Local energies for two electrons on a trigonal bipyramid

The bonds ⟨ij⟩ are 1–2, 1–3, 1–4, 1–5, 2–3, 2–4, 2–5, 3–4, 3–5. An up and a down electron hop with amplitude −t, and have energy U on the same site and V on bonded sites. Enclose the lowest eigenvalue E₀ for
  (a) t = 3; U = 2; V = 3
  (b) t = 1; U = 3; V = −1
  (c) t = 1; U = 2; V = −2

Bounds are rounded outwards (lower ones down, upper ones up). Percentages come from the rounded numbers as printed.

(a) Let ψ depend on the particles' sites, in the order named. No off-diagonal element is positive, so by Perron–Frobenius some ground state is nonnegative and has every symmetry. Up to the site permutations (1 2 3), (1 2) and (4 5), and exchanging the electrons, the amplitudes (with their weights) are ψ₁ on [1,1] (3), ψ₂ on [1,2] (6), ψ₃ on [1,4] (12), ψ₄ on [4,4] (2), ψ₅ on [4,5] (2). The weight w counts the configurations that share an amplitude. H is symmetric for the squared norm Σ wψ², and ⟨H⟩ = Σ wψ(Hψ)/Σ wψ². On the amplitudes, H acts as
  (Hψ)₁ = 2ψ₁ − 12ψ₂ − 12ψ₃
  (Hψ)₂ = −6ψ₁ − 3ψ₂ − 12ψ₃
  (Hψ)₃ = −3ψ₁ − 6ψ₂ − 3ψ₃ − 3ψ₄ − 3ψ₅
  (Hψ)₄ = −18ψ₃ + 2ψ₄
  (Hψ)₅ = −18ψ₃
The row sums are −22, −21, −18, −16, −18, so E₀ ≥ −22 (Gershgorin).

For any positive ψ, the lowest level is a weighted average of the entry-by-entry ratios Hψ/ψ, as the overlap of ψ with that nonnegative ground state shows. So the least ratio is a lower bound (Barta), while ⟨H⟩ is an upper bound. ψ = (6, 6, 5, 5, 5) gives Hψ = (−120, −114, −99, −80, −90), with ratios −20, −19, −19.8, −16, −18. The least gives E₀ ≥ −20, and ⟨H⟩ = (−2160 − 4104 − 5940 − 800 − 900)/(108 + 216 + 300 + 50 + 50) = −3476/181 ≤ −19.2044.

ψ = (19, 18, 15, 13, 14) gives Hψ = (−358, −348, −291, −244, −270), with ratios of about −18.84, −19.33, −19.4, −18.77, −19.29. The least gives E₀ ≥ −97/5 = −19.4, and ⟨H⟩ = (−20406 − 37584 − 52380 − 6344 − 7560)/(1083 + 1944 + 2700 + 338 + 392) ≤ −19.2463.

ψ = (57, 55, 46, 39, 43) gives Hψ = (−1098, −1059, −885, −750, −828), with ratios of about −19.26, −19.25, −19.24, −19.23, −19.26. The least gives E₀ ≥ −366/19 ≥ −19.2632, and ⟨H⟩ = (−187758 − 349470 − 488520 − 58500 − 71208)/(9747 + 18150 + 25392 + 3042 + 3698) ≤ −19.2482.

Hence −19.2632 ≤ E₀ ≤ −19.2482, a gap of 0.078% of the trial energy's depth below the best unsymmetrized configuration (at 0). Numerically (uncertified) E₀ ≈ −19.2483, so the lower bound has over 99% of the slack.

(b) Now
  (Hψ)₁ = 3ψ₁ − 4ψ₂ − 4ψ₃
  (Hψ)₂ = −2ψ₁ − 3ψ₂ − 4ψ₃
  (Hψ)₃ = −ψ₁ − 2ψ₂ − 3ψ₃ − ψ₄ − ψ₅
  (Hψ)₄ = −6ψ₃ + 3ψ₄
  (Hψ)₅ = −6ψ₃
The row sums are −5, −9, −8, −3, −6, so E₀ ≥ −9.

ψ = (4, 5, 4, 3, 3) gives Hψ = (−24, −39, −32, −15, −24), with ratios −6, −7.8, −8, −5, −8. The least gives E₀ ≥ −8, and ⟨H⟩ = (−288 − 1170 − 1536 − 90 − 144)/(48 + 150 + 192 + 18 + 18) = −538/71 ≤ −7.5774.

ψ = (12, 17, 14, 8, 11) gives Hψ = (−88, −131, −107, −60, −84), with ratios of about −7.33, −7.71, −7.64, −7.5, −7.64. The least gives E₀ ≥ −131/17 ≥ −7.7059, and ⟨H⟩ = (−3168 − 13362 − 17976 − 960 − 1848)/(432 + 1734 + 2352 + 128 + 242) ≤ −7.6337.

ψ = (56, 82, 67, 38, 53) gives Hψ = (−428, −626, −512, −288, −402), with ratios of about −7.64, −7.63, −7.64, −7.58, −7.58. The least gives E₀ ≥ −107/14 ≥ −7.6429, and ⟨H⟩ = (−71904 − 307992 − 411648 − 21888 − 42612)/(9408 + 40344 + 53868 + 2888 + 5618) ≤ −7.6346.

Hence −7.6429 ≤ E₀ ≤ −7.6346, a gap of 0.13% of the trial energy's depth below the best unsymmetrized configuration (at −1). Numerically E₀ ≈ −7.63469, so the lower bound has 99% of the slack.

(c) Now
  (Hψ)₁ = 2ψ₁ − 4ψ₂ − 4ψ₃
  (Hψ)₂ = −2ψ₁ − 4ψ₂ − 4ψ₃
  (Hψ)₃ = −ψ₁ − 2ψ₂ − 4ψ₃ − ψ₄ − ψ₅
  (Hψ)₄ = −6ψ₃ + 2ψ₄
  (Hψ)₅ = −6ψ₃
The row sums are −6, −10, −9, −4, −6, so E₀ ≥ −10.

ψ = (3, 4, 3, 2, 2) gives Hψ = (−22, −34, −27, −14, −18), with ratios of about −7.33, −8.5, −9, −7, −9. The least gives E₀ ≥ −9, and ⟨H⟩ = (−198 − 816 − 972 − 56 − 72)/(27 + 96 + 108 + 8 + 8) = −2114/247 ≤ −8.5587.

ψ = (11, 16, 13, 8, 9) gives Hψ = (−94, −138, −112, −62, −78), with ratios of about −8.55, −8.625, −8.62, −7.75, −8.67. The least gives E₀ ≥ −26/3 ≥ −8.6667, and ⟨H⟩ = (−3102 − 13248 − 17472 − 992 − 1404)/(363 + 1536 + 2028 + 128 + 162) ≤ −8.5885.

ψ = (57, 83, 67, 38, 47) gives Hψ = (−486, −714, −576, −326, −402), with ratios of about −8.53, −8.60, −8.60, −8.58, −8.55. The least gives E₀ ≥ −714/83 ≥ −8.6025, and ⟨H⟩ = (−83106 − 355572 − 463104 − 24776 − 37788)/(9747 + 41334 + 53868 + 2888 + 4418) ≤ −8.5906.

Hence −8.6025 ≤ E₀ ≤ −8.5906, a gap of 0.18% of the trial energy's depth below the best unsymmetrized configuration (at −2). Numerically E₀ ≈ −8.5907, so the lower bound has over 99% of the slack.